A two-electron GaAs quantum dot in a magnetic field

Two electrons move in a continuous plane with ħω₀ = 10 meV of parabolic confinement and a perpendicular field of 1 T. GaAs is modelled by one band with m* = 0.067, dielectric constant 12.4 and |g*| = 0.44, taking 1 hartree = 27211.4 meV and μ_B = 0.057884 meV/T as exact. Is the ground state a singlet or a triplet?

Bounds on ε, on energies and on the fields at which levels change order are rounded outwards (lower ones down, upper ones up). Percentages come from the printed bounds.

In meV, ½ħω_c = 0.057884 × 1/0.067 = 0.8639403, ħω = √(10² + 0.8639403²) = 10.03725, and the effective hartree is 27211.4 × 0.067/12.4² = 11.85720. So the relative motion is p² + r²/4 + λ/r with λ = √(11.85720/10.03725) = 1.086885. If λ/r raises its lowest level of angular momentum m by ε, the energy is 10.03725(2 + m + ε) − 0.8639403m, less 0.44 × 0.057884 × 1 = 0.0254690 for the triplets of odd m. Only m ≥ 0 can win.

In the free state, Bazley gives ε ≥ min(λ/⟨r⟩, 2), and first order ε ≤ λ⟨r⟩/(2m + 1). The tangent 1/r ≥ 3/2a − r²/2a³ leaves an oscillator.
m | ⟨r⟩ | Bazley | a | tangent | first order
0 | √(π/2) | 0.867 | 1.7 | 0.9590 + 1(√0.5575 − 1), so 0.705 | 1.363
1 | (3/2)√(π/2) | 0.578 | 2.1 | 0.7763 + 2(√0.7653 − 1), so 0.525 | 0.682
2 | (15/8)√(π/2) | 0.462 | 2.5 | 0.6521 + 3(√0.8609 − 1), so 0.435 | 0.511

Now let f be that state times n powers of r. Rayleigh–Ritz gives upper bounds, and the inner projection λ/r ≥ λ|g⟩⟨g|r|g⟩⁻¹⟨g|, on the functions g = (free Hamiltonian − energy)f, gives lower ones.
m | at λ = 0 | simple bounds | n = 8
0 | 20.075 | [28.776, 33.756] | [30.81604, 30.81605]
1 | 29.222 | [35.023, 36.068] | [35.70365, 35.70366]
2 | 38.421 | [43.058, 43.551] | [43.42199, 43.42200]
The tangent at a = 2.9 puts m = 3 above 51.380 even with the Zeeman term, and rises by about 8.7 for each further m. So the ground state is the m = 0 singlet, with the m = 1 triplet 4.88760 to 4.88762 meV higher. The simple bounds already decide among the listed m.

The first five m have these energies at other fields, where a higher m may lie lower.
B (T) | ħω | λ | m = 0 | m = 1 | m = 2 | m = 3 | m = 4
0 | √(100 + 0²) = 10.00 | 1.089 | [30.717, 30.718] | [36.468, 36.469] | [44.991, 44.992] | [54.201, 54.202] | [63.693, 63.694]
0.25 | √(100 + 0.2160²) = 10.00 | 1.089 | [30.723, 30.724] | [36.254, 36.255] | [44.569, 44.570] | [53.558, 53.559] | [62.843, 62.844]
0.5 | √(100 + 0.4320²) = 10.01 | 1.088 | [30.742, 30.743] | [36.055, 36.056] | [44.167, 44.168] | [52.940, 52.941] | [62.023, 62.024]
1.5 | √(100 + 1.2959²) = 10.084 | 1.084 | [30.938, 30.939] | [35.413, 35.414] | [42.755, 42.756] | [50.710, 50.711] | [59.027, 59.028]
2 | √(100 + 1.728²) = 10.15 | 1.081 | [31.108, 31.109] | [35.184, 35.185] | [42.166, 42.167] | [49.738, 49.739] | [57.698, 57.699]
3 | √(100 + 2.592²) = 10.33 | 1.071 | [31.587, 31.588] | [34.903, 34.904] | [41.213, 41.214] | [48.071, 48.072] | [55.369, 55.370]

These selected pairs of levels provably change order:
m | n | between (T) | width/upper end | time
0 and 1 | 2 | 8.305 and 8.333 | 0.34% | 0.29 s
0 and 1 | 3 | 8.3273 and 8.3285 | 0.014% | 0.25 s
0 and 1 | 4 | 8.32826 and 8.32834 | 0.00096% | 0.25 s
0 and 1 | 6 | 8.32832 and 8.32833 | 0.00012% | 0.25 s
1 and 3 | 8 | 28.70033 and 28.70034 | 3.5×10⁻⁵% | 0.32 s
1 and 2 | 8 | 30.30306 and 30.30307 | 3.3×10⁻⁵% | 0.34 s